Three Coulomb attractions of strengths 4, 1 and 2 between masses 1, 4 and ∞

In the 3D continuum (ħ = 1), three particles with masses 1, 4 and ∞ have
H = p₁²/2 + p₂²/8 − 4/r₁₂ − 1/r₁₃ − 2/r₂₃.
E is the bottom of the spectrum, with particle 3 fixed.

Final and intermediate bounds are rounded outwards (lower ones down, upper ones up), with their coefficients rounded in the safe direction and the minima after the result to the nearest. Gaps come from the printed bounds.

1. Pairs. If the momentum k is conjugate to a separation r, then ak² − g/r is a hydrogen atom, so at least −g²/(4a). A sum of such terms is at least the sum of their minima. If each particle splits its kinetic energy equally among its pairs, they get a = 5/16, 1/4, 1/16, and E ≥ −(16/(5/16) + 1/(1/4) + 4/(1/16))/4 = −29.8.

2. Better shares. Each of these momenta is conjugate to its pair's separation, and is squared using p₃ as a name for −p₁ − p₂:
k₁₂ = 7p₁/8 − p₂/8, k₁₂² = 7p₁²/8 + p₂²/8 − 7p₃²/64
k₁₃ = 0.9p₁ − p₃/10, k₁₃² = 0.9p₁² − 0.09p₂² + p₃²/10
k₂₃ = 2p₂/3 − p₃/3, k₂₃² = −2p₁²/9 + 2p₂²/3 + p₃²/3
The kinetic energy is at least 0.471k₁₂² + 0.126k₁₃² + 0.116k₂₃², term by term:
p₁²: (7/8)·0.471 + 0.9·0.126 − (2/9)·0.116 ≤ 1/2
p₂²: (1/8)·0.471 − 0.09·0.126 + (2/3)·0.116 ≤ 1/8
p₃²: −(7/64)·0.471 + 0.1·0.126 + (1/3)·0.116 ≤ 0
So E ≥ −(16/0.471 + 1/0.126 + 4/0.116)/4 ≥ −19.10.

3. Local energy. The positive ψ = exp(−3.2r₁₂ − r₁₃ − 8r₂₃) cancels every 1/r, and by Barta's inequality E is at least the least value of
Hψ/ψ = −6.4 − 1/2 − 8 − 3.2·cos θ₁ − 6.4·cos θ₂,
where θᵢ is the triangle's angle at i. The cosine terms are largest on a line with particle 3 in the middle, where they give 6.4 + 3.2 = 9.6. So E ≥ −24.5.

4. A trial state. Any state's mean energy bounds E from above. Put r₁₂ = x + y, r₁₃ = x + z, r₂₃ = y + z, with volume r₁₂r₁₃r₂₃ dx dy dz. For the weight exp(−αx − βy − γz), let Π = αβγ. In units of 1/Π³, the overlap (the integral of 1) is 2(α + β + γ)(αβ + αγ + βγ) − 4Π, and the integral of 1/r₁₂ is 2α²β² + (α + β + γ)Π. By parts, ψ = e^(−F) has ⟨p²⟩ = ⟨∇²F⟩/2. Take ψ = exp(−r₁₂/2 − r₁₃/2 − 2r₂₃).
ψ² has (α, β, γ) = (2, 5, 5), Π = 50 and overlap 2·12·45 − 4·50 = 880. 1/r₁₂ gives 2·10² + 600 = 800, 1/r₁₃ gives 2·10² + 600 = 800 and 1/r₂₃ gives 2·25² + 600 = 1850.
Then p₁² gives (1/2)·800 + (1/2)·800 = 800 and p₂² gives (1/2)·800 + 2·1850 = 4100. The kinetic energy is (1/2)·800 + (1/8)·4100 = 1825/2 and the net attraction is 4·800 + 800 + 2·1850 = 7700.
Multiplying the exponents by λ gives ⟨H⟩ ≤ 1.0370λ² − 8.75λ. At λ ≈ 4.219, E ≤ −8.75²/(4·1.0370) ≤ −18.45.

Result: −19.10 ≤ E ≤ −18.45. Relative to the trial state's total binding, 18.45, the gaps are 61.5% (equal shares), 3.5% (tuned shares) and 32.8% (local energy). A large basis gives −18.60 (uncertified), 0.5 above the lower bound and 0.15 below the upper.

Since ⟨k²⟩ ≥ ⟨1/r⟩², step 2 also shows that the true ground state has Σ a(⟨1/r⟩ − g/(2a))² ≤ 19.10 − 18.45 = 0.65. Hence
⟨1/r₁₂⟩ lies within √(0.65/0.471) of 4/(2·0.471), so between 3.07 and 5.43; the trial state has 3.84.
⟨1/r₁₃⟩ lies within √(0.65/0.126) of 1/(2·0.126), so between 1.69 and 6.24; the trial state has 3.84.
⟨1/r₂₃⟩ lies within √(0.65/0.116) of 2/(2·0.116), so between 6.25 and 10.99; the trial state has 8.87.

Second case. Three particles with masses 1, 4 and ∞ have
H = p₁²/2 + p₂²/8 − 4/r₁₂ − 1/r₁₃ − 3/r₂₃.

1. Pairs. If each particle splits its kinetic energy equally among its pairs, they get a = 5/16, 1/4, 1/16, and E ≥ −(16/(5/16) + 1/(1/4) + 9/(1/16))/4 = −49.8.

2. Better shares. Each of these momenta is conjugate to its pair's separation, and is squared using p₃ as a name for −p₁ − p₂:
k₁₂ = 0.9p₁ − p₂/10, k₁₂² = 0.9p₁² + p₂²/10 − 0.09p₃²
k₁₃ = 0.96p₁ − p₃/25, k₁₃² = 0.96p₁² − 0.0384p₂² + p₃²/25
k₂₃ = 0.7p₂ − 0.3p₃, k₂₃² = −0.21p₁² + 0.7p₂² + 0.3p₃²
The kinetic energy is at least 0.455k₁₂² + 0.12k₁₃² + 0.12k₂₃², term by term:
p₁²: 0.9·0.455 + 0.96·0.12 − 0.21·0.12 ≤ 1/2
p₂²: 0.1·0.455 − 0.0384·0.12 + 0.7·0.12 ≤ 1/8
p₃²: −0.09·0.455 + 0.04·0.12 + 0.3·0.12 ≤ 0
So E ≥ −(16/0.455 + 1/0.12 + 9/0.12)/4 = −16175/546 ≥ −29.63.

3. Local energy. The positive ψ = exp(−3.2r₁₂ − r₁₃ − 12r₂₃) cancels every 1/r, and by Barta's inequality E is at least the least value of
Hψ/ψ = −6.4 − 1/2 − 18 − 3.2·cos θ₁ − 9.6·cos θ₂,
where θᵢ is the triangle's angle at i. The cosine terms are largest on a line with particle 3 in the middle, where they give 9.6 + 3.2 = 12.8. So E ≥ −37.7.

4. A trial state. Take ψ = exp(−r₁₂ − 3r₁₃/2 − 13r₂₃/2).
ψ² has (α, β, γ) = (5, 15, 16), Π = 1200 and overlap 2·36·395 − 4·1200 = 23640. 1/r₁₂ gives 2·75² + 43200 = 54450, 1/r₁₃ gives 2·80² + 43200 = 56000 and 1/r₂₃ gives 2·240² + 43200 = 158400.
Then p₁² gives 54450 + (3/2)·56000 = 138450 and p₂² gives 54450 + (13/2)·158400 = 1084050. The kinetic energy is (1/2)·138450 + (1/8)·1084050 = 818925/4 and the net attraction is 4·54450 + 56000 + 3·158400 = 749000.
Multiplying the exponents by λ gives ⟨H⟩ ≤ 8.6604λ² − 31.683λ. At λ ≈ 1.829, E ≤ −31.683²/(4·8.6604) ≤ −28.97.

Result: −29.63 ≤ E ≤ −28.97. Relative to the trial state's total binding, 28.97, the gaps are 71.9% (equal shares), 2.3% (tuned shares) and 30.1% (local energy). A large basis gives −29.14 (uncertified).

In the trial state at λ = 1.829, ⟨p₁²⟩ ≈ 19.592, ⟨p₂²⟩ ≈ 153.40 and ⟨p₃²⟩ ≈ 157.58. The pair terms of step 2 then average:
12: 0.455·18.791 − 4·4.2127 ≈ −8.30, against the minimum −8.79
13: 0.12·19.221 − 4.3327 ≈ −2.03, against the minimum −2.08
23: 0.12·150.54 − 3·12.255 ≈ −18.70, against the minimum −18.75

Third case. Three particles with masses 1, 4 and ∞ have
H = p₁²/2 + p₂²/8 − 4/r₁₂ − 3/r₁₃ − 1/r₂₃.

1. Pairs. If each particle splits its kinetic energy equally among its pairs, they get a = 5/16, 1/4, 1/16, and E ≥ −(16/(5/16) + 9/(1/4) + 1/(1/16))/4 = −25.8.

2. Better shares. Each of these momenta is conjugate to its pair's separation, and is squared using p₃ as a name for −p₁ − p₂:
k₁₂ = 0.7p₁ − 0.3p₂, k₁₂² = 0.7p₁² + 0.3p₂² − 0.21p₃²
k₁₃ = 0.8p₁ − p₃/5, k₁₃² = 0.8p₁² − 0.16p₂² + p₃²/5
k₂₃ = 2p₂/3 − p₃/3, k₂₃² = −2p₁²/9 + 2p₂²/3 + p₃²/3
The kinetic energy is at least 0.402k₁₂² + 0.294k₁₃² + 0.0768k₂₃², term by term:
p₁²: 0.7·0.402 + 0.8·0.294 − (2/9)·0.0768 ≤ 1/2
p₂²: 0.3·0.402 − 0.16·0.294 + (2/3)·0.0768 ≤ 1/8
p₃²: −0.21·0.402 + 0.2·0.294 + (1/3)·0.0768 ≤ 0
So E ≥ −(16/0.402 + 9/0.294 + 1/0.0768)/4 ≥ −20.86.

3. Local energy. The positive ψ = exp(−3.2r₁₂ − 3r₁₃ − 4r₂₃) cancels every 1/r, and by Barta's inequality E is at least the least value of
Hψ/ψ = −6.4 − 9/2 − 2 − 9.6·cos θ₁ − 3.2·cos θ₂,
where θᵢ is the triangle's angle at i. The cosine terms are largest on a line with particle 3 in the middle, where they give 9.6 + 3.2 = 12.8. So E ≥ −25.7.

4. A trial state. Take ψ = exp(−r₁₂ − 3r₁₃/2 − 5r₂₃/2).
ψ² has (α, β, γ) = (5, 7, 8), Π = 280 and overlap 2·20·131 − 4·280 = 4120. 1/r₁₂ gives 2·35² + 5600 = 8050, 1/r₁₃ gives 2·40² + 5600 = 8800 and 1/r₂₃ gives 2·56² + 5600 = 11872.
Then p₁² gives 8050 + (3/2)·8800 = 21250 and p₂² gives 8050 + (5/2)·11872 = 37730. The kinetic energy is (1/2)·21250 + (1/8)·37730 = 61365/4 and the net attraction is 4·8050 + 3·8800 + 11872 = 70472.
Multiplying the exponents by λ gives ⟨H⟩ ≤ 3.7237λ² − 17.104λ. At λ ≈ 2.297, E ≤ −17.104²/(4·3.7237) ≤ −19.64.

Result: −20.86 ≤ E ≤ −19.64. Relative to the trial state's total binding, 19.64, the gaps are 31.4% (equal shares), 6.2% (tuned shares) and 30.9% (local energy). A large basis gives −19.83 (uncertified).

Since ⟨k²⟩ ≥ ⟨1/r⟩², step 2 also shows that the true ground state has Σ a(⟨1/r⟩ − g/(2a))² ≤ 20.86 − 19.64 = 1.22. Hence
⟨1/r₁₂⟩ lies within √(1.22/0.402) of 4/(2·0.402), so between 3.23 and 6.72; the trial state has 4.49.
⟨1/r₁₃⟩ lies within √(1.22/0.294) of 3/(2·0.294), so between 3.06 and 7.14; the trial state has 4.91.
⟨1/r₂₃⟩ lies within √(1.22/0.0768) of 1/(2·0.0768), so between 2.52 and 10.50; the trial state has 6.62.